The spin of four strongly repelling electrons on a seven-site cluster with nine bonds

The seven sites have one orbital each, and the nine bonds are 1–2–…–7, 1–7, 2–6 and 3–6. The Hamiltonian is H = −t Σ hᵢⱼ + U Σ nᵢ↑nᵢ↓, where hᵢⱼ = Σσ (c†ᵢσ cⱼσ + h.c.) hops along a bond. Here t = 1, so energies are in units of t.

This finite Hubbard model holds four electrons, and E(S) is its lowest energy with total spin S. Which spin does the ground state have at large U, and from which U on can that be proved?

Each U that suffices for the proof is rounded up, as are bounds marked ≤. Ratios come from the printed numbers.

The one-electron levels are −2.77339, −1.24698, −0.48003, 0, 0.44504, 1.80194 and 2.25342. The fully polarized state fills the lowest four, for an energy of −4.5004 at any U. Let T be the hopping, P project on states with no doubly occupied site, and Q = 1 − P. At U = ∞ only PTP is left.

S | multiplets in P | in Q | lowest of T | lowest of PTP
0 | 70 | 126 | −8.0407 | −5.09213
1 | 105 | 105 | −7.2738 | −4.94439
2 | 35 | 0 | −4.5004 | −4.50040

The singlet wins at U = ∞, and since that state feels no repulsion, its energy E* ≈ −5.09213 is an upper bound at every U. For another spin, let γ be the height of PTP above E*, and κ the depth of T below E*, so that Q(H − E*)Q ≥ U − κ. With B = QTP, the Schur complement shows that this spin lies above E* once U > κ + ‖B(PTP − E*)⁻¹B†‖, and more crudely once U > κ + ‖B‖²/γ. For S = 1 the crude value is about 2.1817 + 13.326/0.14774. Keeping all of QHQ gives the exact U at which the spin passes E*. Each value is rounded up and verified (0.04 s in all), and covers every larger U. S = 2 has no states in Q, and stays above E*.

S | κ | γ | ‖B‖² | U that suffices: crude | with the resolvent | with all of QHQ
1 | 2.1817 | 0.14774 | 13.326 | 92.4 | 54 | 49.3

So the ground state is a singlet for every U ≥ 49.3. The crude test asks for 1.87 times that, and the resolvent for 1.10 times. The singlet's own energy is lower at finite U, and an upper bound found at one U holds for all smaller U. Using it in place of E* extends the proof a step at a time.

from U | E(0) ≤ | first other spin to reach it | proved down to U
49.3 | −5.2897 | 1 | 20.5
20.5 | −5.5432 | 1 | 11.1
11.1 | −5.8581 | 1 | 6.46
6.46 | −6.2404 | 1 | 3.64
3.64 | −6.7024 | 1 | 1.63
1.63 | −7.2799 | none | 0

Together these prove S = 0 for all U ≥ 0. Uncertified values of E(S) − E*, for the spins that depend on U, are:

U | S = 0 | S = 1
1 | −2.442 | −1.806
2 | −2.058 | −1.507
5 | −1.353 | −0.935
10 | −0.833 | −0.505
20 | −0.461 | −0.205
50 | −0.195 | 0.002
100 | −0.099 | 0.074

Other electron numbers N < 7 go the same way. Near ties at U = ∞ are left undecided.

N | E* | other S | κ | γ | ‖B‖² | U with the resolvent | with all of QHQ
2 | −4.5138 (S = 0) | 1 | −0.4934 | 0.4934 | 0.00 | 0 | 0
3 | −5.2244 (S = 1/2) | 3/2 | −0.7240 | 0.7240 | 0.00 | 0 | 0
5 | −4.0659 (S = 3/2) | 1/2 | 4.4549 | 0.0599 | 18.78 | 210 | 204
5 | the same | 5/2 | −0.0105 | 0.0105 | 0.00 | 0 | 0
6 | −2.717 (S = 0, 1 or 2, within 0.01) | – | – | – | – | – | –